Gap of an XYZ ferromagnet at its factorizing field on the pyrochlore lattice

Spins ½ sit on the pyrochlore lattice (each site has 6 neighbours). H sums a term h over the bonds: P + (1/2)Q, where P projects on |↑↑⟩ − 3|↓↓⟩ and Q on the singlet. Bound the least nonzero level Δ in the limit of large tori.

All bounds are rounded outwards (lower ones down, upper ones up). The percentage width comes from the printed bounds.

In Pauli matrices, h = 3/8 − (11/40)XX′ + (1/40)YY′ + (1/8)ZZ′ − (1/5)(Z + Z′). The two uniform products of |↑⟩ ± (√3/3)|↓⟩ have zero energy, and overlap by 1/2 per site.

Upper bounds. Call one ground state's spin 0 and the orthogonal spin 1. Then h gives 01 the energy 11/20 and 11 the energy 2/5, with amplitude 1/20 for 01 ↔ 10 and −√3/5 for 01 ↔ 11. Waves of a few flips become orthogonal to both ground states on large tori. One flip spread evenly over all sites costs 6 × 3/5 = 18/5. The normalized uniform waves of one flip and two on bonds have the matrix [[18/5,−6/5], [−6/5,61/10]], whose lowest level gives Δ ≤ 3.12. The best one-flip Bloch wave found gives Δ ≤ 3.21. Bloch waves of all configurations within 1, 2, 3 moves of one flip (16, 96, 662 per cell, 0.4 s) give 3.04, 2.98, 2.93, and 71.3% of the best one's weight is on single flips. Allowing up to 4 moves gains nothing in the first 3 digits.

Lower bounds come from H² ≥ γH. In H², products of disjoint bonds are ≥ 0, and adjacent ones obey {h,h′} ≥ −c(h + h′), with c set by the worse parity sector of three spins:
on ↑↑↑, ↓↓↑, ↓↑↓, ↑↓↓: h + h′ = [[4,−6,0,−6], [−6,23,−5,0], [0,−5,10,−5], [−6,0,−5,23]]/20, {h,h′} = [[8,−42,60,−42], [−42,180,−115,61], [60,−115,50,−115], [−42,61,−115,180]]/400, c = (−7 + 3√41)/40 ≤ 0.306
Also (1/2)h ≤ h² ≤ h. So each bond is left with γ = 1/2 − 10 × 0.306 ≈ −2.6, which proves nothing.

Knabe's argument squares the star of bonds at each site, which counts each adjacent pair once and each h² twice. The star of 6 has gap ≥ 0.462. Then each bond is left with γ = 0.462 + 0.462 − 1 ≈ −0.076, which proves nothing.
The triangles of bonds have gap 17/20. Square each instead, correct the count of h², and pay c for the adjacent pairs left over. Then each bond is left with γ = 2 × 0.85 − 1 − 6 × 0.306 ≈ −1.1, which proves nothing.

A semidefinite program instead splits H² − γH, sharing out its nearby products and each P and Q among clusters so that every cluster's operator is ≥ 0:
clusters added | shapes so far | unknown weights | Δ ≥ | seconds
three connected sites | 2 | 4 | fails (≈ −0.57) | 0.02
a site with its neighbours and all their mutual bonds | 3 | 15 | 0.650 | 0.2
loops of 3 and 6 sites | 4 | 20 | 0.673 | 0.3
all connected sets of 4 | 8 | 46 | 0.673 | 0.5
all connected sets of 5 | 18 | 164 | 0.970 | 0.7
two loops with a common bond, up to 7 sites | 19 | 190 | 1.35 | 1
Without the products of disjoint bonds, the last row would give 0.508.

So 1.35 ≤ Δ ≤ 2.93, a width of 54% of the upper bound.